Completing the square for H₈⁷⁺ as a twisted square prism

Nuclei 1–4 (charge 1) are at height z = 0.3, 0.42 from the z axis, at azimuths 45/4°, 405/4°, 765/4° and 1125/4°; nuclei 5–8 (charge 1) are at height z = −0.3, 0.42 from the z axis, at azimuths −45/4°, 315/4°, 675/4° and 1035/4°. They are held fixed. An electron in ℝ³, at distances r₁, …, r₈ from them, has H = −½Δ − 1/r₁ − … − 1/r₈ in atomic units. We bound its ground energy E from below by an inequality that holds point by point.

Bounds are rounded outwards (lower ones down, upper ones up). Gaps, and the percentages of them closed, come from the printed numbers.

For any real vector field F, ‖∇ψ + Fψ‖² ≥ 0 shows that E is at least the infimum of W = V + ½div F − ½|F|², V being H's potential. With unit vectors uᵢ pointing away from the nuclei, div uᵢ = 2/rᵢ. So F = u₁ + u₂ + u₃ + u₄ + u₅ + u₆ + u₇ + u₈ cancels V exactly, but reaches |F| = 8 far away and proves only E ≥ −32.

The point group D₄ makes all 8 sites equivalent. The distances are
site | to 1 | to 2 | to 3 | to 4 | to 5 | to 6 | to 7 | to 8
1 | 0 | 0.594 | 0.84 | 0.594 | 0.622 | 0.760 | 1.02 | 0.921

Keep those cusps but let F = Σ fᵢuᵢ weaken with tᵢ = rᵢ/(rᵢ + 0.6). Then V + ½div F = Σ [(fᵢ − Zᵢ)/rᵢ + ½uᵢ·∇fᵢ], Zᵢ being the charges. Tuning the coefficients, and then searching among round ones nearby, gives
f₁ = 1 − 1.4t₁ − 2.8t₁² + 0.9t₁t₂ + 0.2t₁t₃ + 1.2t₁t₄ + 0.9t₁t₅ + 0.4t₁t₆ − 0.4t₁t₇ + 0.5t₁t₈,
and the others by symmetry. Far away every t is 1, so Σ fᵢ = 8×0.5 = 4 and W = −8. At some nearer points, in floating point, with W from the two rounded columns before it:
point | all tᵢ | all fᵢ | V + ½div F | ½F² | W
centroid | 0.46 0.46 0.46 0.46 0.46 0.46 0.46 0.46 | 0.55 0.55 0.55 0.55 0.55 0.55 0.55 0.55 | −10.603 | 0.000 | −10.603
midway 1–2 | 0.33 0.33 0.53 0.53 0.55 0.51 0.59 0.61 | 0.83 0.79 0.41 0.46 0.35 0.47 0.41 0.34 | −8.687 | 1.549 | −10.236
midway 1–5 | 0.34 0.54 0.59 0.50 0.34 0.50 0.59 0.54 | 0.79 0.34 0.39 0.52 0.79 0.52 0.39 0.34 | −8.768 | 1.544 | −10.312
midway 1–6 | 0.39 0.44 0.57 0.55 0.44 0.39 0.55 0.57 | 0.73 0.56 0.35 0.44 0.56 0.73 0.44 0.35 | −9.225 | 1.234 | −10.459
midway 1–3 | 0.41 0.41 0.41 0.41 0.55 0.55 0.55 0.55 | 0.66 0.66 0.66 0.66 0.40 0.40 0.40 0.40 | −9.592 | 0.843 | −10.435
At a nucleus W stays finite, but can depend on the direction of approach: −8.90 ± 0.88 at 1. The lowest value that a search finds is −10.666, at the distances 0.19, 0.74, 1.0, 0.70, 0.73, 0.92, 1.2, 1.1 from the nuclei. Points prove nothing between them, so interval arithmetic covers space, up to symmetry, with about 100000 boxes, and proves W ≥ −10.67 in all of them and beyond. Hence E ≥ −10.67.

W is concave in the coefficients, so tuning them is a convex problem. The proved floors below come from unrounded coefficients, tuned with a penalty on their size and a margin far away to spare boxes; the last column is the optimum without those, on sample points and uncertified. If ten million boxes give no proof, the penalty is raised, and the table counts only the last try. Gaps are measured from the top of −10.3357 ≤ E ≤ −10.3343, which 16 Sturmian shells give in 5.4 s.
terms in fᵢ | coefficients | E ≥ | gap/(−E) | boxes | time | optimum
tᵢ | 1 | −14.2 | 37% | 1000 | 0.1 s | −14.1
up to tᵢ² | 2 | −13 | 26% | 4000 | 0.4 s | −12.9
up to tᵢ⁴ | 4 | −11.33 | 9.6% | 60000 | 0.7 s | −11.30
up to tᵢ², tᵢtⱼ | 9 | −10.63 | 2.9% | 400000 | 5.0 s | −10.59
up to tᵢ³, tᵢtⱼ | 10 | −10.392 | 0.56% | 8000000 | 101 s | −10.391
up to tᵢ⁴, tᵢtⱼ, tᵢ²tⱼ, tᵢtⱼ² | 25 | −10.35 | 0.15% | 9000000 | 114 s | −10.345

From the optimum −12.9, two more powers of tᵢ close 62% of the gap, and the products tᵢtⱼ instead close 90%. Leaving out one product and its symmetric partners lowers the optimum −10.59 to −10.65 for t₁t₂ (0.594 apart), but widens the fourth row's optimal gap by under a fifth for t₁t₃ (0.84 apart), t₁t₅ (0.622 apart), t₁t₆ (0.760 apart), t₁t₇ (1.02 apart) or t₁t₈ (0.921 apart).